The hyperfine ground state of a quantum dot with 148 nuclei

A spin 1/2, S₁, has H = Σ A S₁·I (model values, MHz) with 24 × ²⁷Al (I = 5/2, A = 50), 24 × ²⁷Al (I = 5/2, A = 30), 50 × ²⁷Al (I = 5/2, A = 20) and 50 × ⁷⁵As (I = 3/2, A = 1). Bound the lowest energy E₀.

Bounds are rounded outwards (lower ones down, upper ones up), term by term in the sums for δ and for the coupled state. Errors come from the printed bounds.

E₀ is at least the sum of the minima of H's parts, and for spins a ≤ b a dot product lies between −a(b+1) and ab. Nucleus by nucleus, E₀ ≥ −24×50×(1/2)×(5/2 + 1) − 24×30×(1/2)×(5/2 + 1) − 50×20×(1/2)×(5/2 + 1) − 50×1×(1/2)×(3/2 + 1) = −5172.5.

Call the groups' total spins S₂ to S₅. A star of bonds has no sign problem, so by Perron–Frobenius the ground state has each at its largest size, K = 24×5/2 = 60 for S₂, 24×5/2 = 60 for S₃, 50×5/2 = 125 for S₄ and 50×3/2 = 75 for S₅. Lieb–Mattis gives its total spin, S = |60 + 60 + 125 + 75 − 1/2| = 639/2. The collinear state gives E₀ ≤ −(1/2)×(50×60 + 30×60 + 20×125 + 1×75) = −3687.5, and group by group E₀ ≥ −50×(1/2)×(60 + 1) − 30×(1/2)×(60 + 1) − 20×(1/2)×(125 + 1) − 1×(1/2)×(75 + 1) = −3738.

Slice the couplings into nested layers, each with one coupling to a sum of spins S(…):
  20 S₁·S₂ ≥ −20×(1/2)×(60 + 1) = −610
  10 S₁·S(2,3) ≥ −10×(1/2)×(120 + 1) = −605
  19 S₁·S(2,3,4) ≥ −19×(1/2)×(245 + 1) = −2337
  S₁·S(2,3,4,5) ≥ −1×(1/2)×(320 + 1) = −160.5
So E₀ ≥ −3712.5.

For spin 1/2 and A > 0 the ground state has every group up and the central spin down, mixed with single flip-flops. Its energy is −ΣAK/2 − δ, where the secular equation reads δ = Σ A²K/(2ΣAK + 2δ − A). Here 2ΣAK = 14750 and A²K = 50²×60 = 150000, 30²×60 = 54000, 20²×125 = 50000, 1²×75 = 75. The right side falls with δ, so upper and lower bounds alternate, starting from half the largest A:
  δ ≤ 25 gives δ ≥ 150000/14750 + 54000/14770 + 50000/14780 + 75/14799 ≥ 10.16 + 3.65 + 3.38 + 0.005 = 17.195
  δ ≥ 17.195 gives δ ≤ 150000/14734.39 + 54000/14754.39 + 50000/14764.39 + 75/14783.39 ≤ 10.19 + 3.66 + 3.39 + 0.006 = 17.246
So E₀ ≥ −(14750/4 + 17.246) = −3704.746, and E₀ ≤ −3704.695.

From above, couple spins of sizes a and b to c (a ⊗ b → c), step by step. In a coupled state Sᵢ acts as gᵢS(X) (projection theorem), with g = 1 at first. Joining X to Y adds the energy G times the product S(X)·S(Y), where G = Σ A gᵢgⱼ over the bonds between them:
  Align S(2,3,4) to 245: g = 12/49 for spin 60 and 25/49 for spin 125.
  S₁ with S(2,3,4), 1/2 ⊗ 245 → 489/2: product (60024.75 − 0.75 − 60270)/2 = −123, G = 50×(12/49) + 30×(12/49) + 20×(25/49) = 1460/49, energy < −3664.89; g scales by (0.75 − 123)/60024.75 = −1/491 and 492/491.
  S(1,2,3,4) with S₅, 489/2 ⊗ 75 → 639/2: product (102399.75 − 60024.75 − 5700)/2 = 18337.5, G = 1×(−1/491) = −1/491, energy < −37.34.
So E₀ ≤ −3664.89 − 37.34 < −3702.2, with S = 639/2.

Diagonalizing 5 states certifies −3704.732 ≤ E₀ ≤ −3704.731 MHz. Measured from the upper end, and relative to the 17.231 that it gains below the collinear state, the errors are 8518% for nuclei, 193% for groups, 45% for layers, 0.087% for δ's lower bound on E₀ and 15% for the coupled state. At total Sᶻ = 639/2, ⟨Sᶻ⟩ ≈ −0.498 for S₁, 59.999 for S₂, 60.000 for S₃, 125.000 for S₄ and 75.000 for S₅, which add up to it apart from rounding.